The lowest energy per electron in the attractive Hubbard model on the square lattice

Spin-½ electrons move on an infinite two-dimensional lattice. The bond vectors, in the lattice basis, are (1,0), (0,1). Each site has four bonds.

  H = −Σ_bonds t T_ij + Σ_sites U d_i,

with T_ij = Σ_σ (c†_iσ c_jσ + h.c.), n_i = n_i↑ + n_i↓ and d_i = n_i↑ n_i↓. Here t = 1 and U = −3. What is the least x = x_c for which H + xN ≥ 0 at every electron number N? Then −x_c is the infimum of the energy per electron.

Bounds are rounded outwards (lower ones down, upper ones up), and Lanczos's values of Δ up. Percentages come from the printed bounds.

A lower bound on x_c. A pair of energy Δ shows that x_c ≥ −Δ/2. The one-electron band is ε = −2 cos k₁ − 2 cos k₂. Apply c†_i↑ c†_i↓, summed over the cells R with phase exp(ik·R) at k = (0, 0), to the empty lattice. Lanczos's recursion from this state has the diagonal elements −3, 0, 0, 0, 0 and squared couplings 16, 20, 15.2, 1636/95. Two vectors give Δ = −1.5 − √(2.25 + 16) ≤ −5.7720, and further ones −6.9411, −7.3917 and −7.6273.
A larger basis has every configuration, up to translation, that H reaches in a few steps from a pair within one site. With 145 of them, the lowest Δ is about −7.925 at k = (0, 0), −6.830 at (0, π/2), −5.000 at (0, π), −6.917 at (π/3, π/3), −4.412 at (2π/3, 2π/3), −4.123 at (π, π/2) and −3.000 at (π, π). At k = (0, 0) the proved bounds are:
steps | configurations | x_c is at least
1 | 5 | 2.8860
2 | 13 | 3.4705
3 | 25 | 3.7101
4 | 41 | 3.8249
6 | 85 | 3.9238
9 | 181 | 3.9732
12 | 313 | 3.9906
One electron at k = (0, 0) has energy at most −4.0000, so x_c ≥ 4, which is better.

An upper bound. Spread the terms of one cell of H + xN over equivalent places in a cluster operator h. The whole is then a positive sum of symmetric copies of h, so if the empty state is lowest in each, it is an exact ground state. The table has the least x for which this was proved, with each type of term's total shared equally and with the shares optimized. Sites are named by position, so 10 is the site at (1,0).
row | sites | bonds | equal weights | optimized | excess over 4 | seconds
(a) | 00 01 | 1 | 4.820 | 4.820 | 21% | <0.1
(b) | 00 01 10 | 2 | 4.896 | 4.590 | 15% | <0.1
(c) | 00 01 10 11 | 4 | 4.476 | 4.476 | 12% | <0.1
(d) | 00 01 02 11 | 3 | 5.205 | 4.466 | 12% | <0.1
(e) | 00 01 02 10 11 | 5 | 4.714 | 4.394 | 9.9% | 0.1
(f) | 01 10 11 12 21 | 4 | 5.549 | 4.387 | 9.7% | 0.1
(g) | 00 01 02 10 11 12 | 7 | 4.518 | 4.342 | 8.6% | 0.2
(h) | 01 02 10 11 12 21 | 6 | 5.006 | 4.337 | 8.4% | 0.3
(i) | 00 01 02 10 11 12 21 | 8 | 4.787 | 4.299 | 7.5% | 1
(j) | 01 02 10 11 12 13 21 22 | 9 | 5.010 | 4.268 | 6.7% | 3

Row (a), with sites numbered from 1 as listed, has bonds 12. At x = 4.82, take
  h = −2 T_12 − 3(d_1 + d_2)/2 + 4.82(n_1 + n_2)/2.
With 1, 2, … electrons the lowest levels are all positive: about 0.41, 0.0003, 3.73, 6.64. So x_c ≤ 4.82.

Row (b) has bonds 12 13. At x = 4.59, take
  h = −2(T_12 + T_13)/2 − 2.089 d_1 − 0.911(d_2 + d_3)/2 + 2.59 n_1 + 2(n_2 + n_3)/2.
The levels are all positive: about 0.17, 0.0004, 0.86, 1.47, 4.24, 6.18. So x_c ≤ 4.59.

Row (e) has bonds 12 14 23 25 45. At x = 4.4, take
  h = −1.301(T_12 + T_25)/2 − 0.117(T_14 + T_45)/2 − 0.582 T_23 − 0.989(d_1 + d_5)/2 − 1.765 d_2 − 0.363 d_3 + 0.117 d_4 + 1.523(n_1 + n_5)/2 + 2.246 n_2 + 0.603 n_3 + 0.028 n_4.
The levels are all positive: about 0.001, 0.002, 0.06, 0.21, 0.75, 1.09, 1.71, 2.03, 4.33, 5.80. So x_c ≤ 4.4. The table's 4.394 has a separate certificate, not shown, with less rounded coefficients.

Row (g) has bonds 12 14 23 25 36 45 56. At x = 4.35, take
  h = −1.22(T_12 + T_23 + T_45 + T_56)/4 − 0.159(T_14 + T_36)/2 − 0.621 T_25 − 0.884(d_1 + d_3 + d_4 + d_6)/4 − 2.116(d_2 + d_5)/2 + 1.537(n_1 + n_3 + n_4 + n_6)/4 + 2.813(n_2 + n_5)/2.
The levels are all positive: about 0.05, 0.003, 0.27, 0.43, 0.72, 0.91, 1.26, 1.52, 2.33, 2.87, 4.53, 5.70. So x_c ≤ 4.35. The table's 4.342 has a separate certificate.

Row (j) is best, and equal weights reach only 4.476. Result: 4 ≤ x_c ≤ 4.268. So no larger complex can lie more than 0.268 per electron below the best of the trial states. The upper bound comes from row (j), by a separate certificate that is not shown.